Is there a bond in the 3pσ state of LiHe⁴⁺?

An electron in ℝ³ has H = −½Δ − 3/r_A − 2/r_B in atomic units, with A and B fixed R apart. In ξ = (r_A+r_B)/R and η = (r_B−r_A)/R, the level that becomes 3p in the united atom, 3pσ, has axial angular momentum m = 0, one node in ξ and one node in η. With its energy E(R), does W = E + 6/R have a well, or dip under its limit at infinite R?

Bounds are rounded outwards (lower ones down, upper ones up), with distances after "good to" rounded up. The percentage and the limit on t come from the printed numbers, and are rounded down.

2sσ and 3pσ never cross, so at large R they end at −9/8 (n = 2 on A) and −1/2 (n = 2 on B) (in a tie B's state is lower, as it feels the larger neighbour), 3pσ with parabolic numbers n₁ = 1, n₂ = 0. There W ≈ −1/2 + 3/R + 9/(2R²) − 9/(2R³) (uncertified), which repels at long range through the charges 3 and 1 of the fragments.

With E = −2p²/R², 2r_Ar_B(H−E) is the sum of X = −∂(ξ²−1)∂ + p²(ξ²−1) − 5Rξ on ξ > 1 and Y = −∂(1−η²)∂ + p²(1−η²) − Rη on |η| < 1. X's second eigenvalue α and Y's second β grow with p and cancel at the level, so 3pσ lies above a trial energy exactly when α + β > 0 there. On Laguerre and Legendre series, X and Y are diagonal plus a sum of squares. Dropping the squares beyond a cut gives exact floors under α and β, and zeroing the coefficients beyond it gives ceilings. At R = 53.9, cuts at N Laguerre and L Legendre terms give:
N | L | W ≥ | W ≤ | above −1/2?
3 | 7 | −1.2966 | −0.3556 | undecided
3 | 9 | −0.9772 | −0.4076 | undecided
3 | 11 | −0.6435 | −0.4318 | undecided
3 | 13 | −0.5097 | −0.4402 | undecided
3 | 15 | −0.4699 | −0.4423 | yes
3 | 17 | −0.4433 | −0.4427 | yes

By the virial theorem the product RE falls as R grows, with slope −⟨−½Δ⟩. So a floor under E at R keeps W ≥ −1/2 inwards as far as (RE + 6)/(−1/2). From R = 60:
E(60) ≥ −0.549, so RW ≥ 60×(−0.549) + 6 = −26.94, good to 53.9.
E(53.9) ≥ −0.555, so RW ≥ 53.9×(−0.555) + 6 = −23.9145, good to 47.9.
E(47.9) ≥ −0.561, so RW ≥ 47.9×(−0.561) + 6 = −20.8719, good to 41.8.
E(41.8) ≥ −0.57, so RW ≥ 41.8×(−0.57) + 6 = −17.826, good to 35.7.
E(35.7) ≥ −0.581, so RW ≥ 35.7×(−0.581) + 6 = −14.7417, good to 29.5.
E(29.5) ≥ −0.597, so RW ≥ 29.5×(−0.597) + 6 = −11.6115, good to 23.3.
E(23.3) ≥ −0.621, so RW ≥ 23.3×(−0.621) + 6 = −8.4693, good to 17.
E(17) ≥ −0.663, so RW ≥ 17×(−0.663) + 6 = −5.271, good to 10.6.
E(10.6) ≥ −0.749, so RW ≥ 10.6×(−0.749) + 6 = −1.9394, good to 3.9.
E(3.9) ≥ −1.09, so RW ≥ 3.9×(−1.09) + 6 = 1.749, which isn't negative.
These 10 steps (50 ms) prove W ≥ −1/2 for all R ≤ 60. They exclude neither a well above −1/2 nor one beyond 60. The 3/R alone would allow steps of 3/(1/2) ≈ 6; the first is 6.1, and the shortest but the last 6.

At R = 53.9, E ≤ −0.55414 lies at least 0.0541 under −1/2, which is at least 48.5% of the repulsion 6/53.9. Multiplying both charges by t and dividing R by t multiplies E by t² and the repulsion by t³, so 3pσ would dip under its limit for t < 0.485.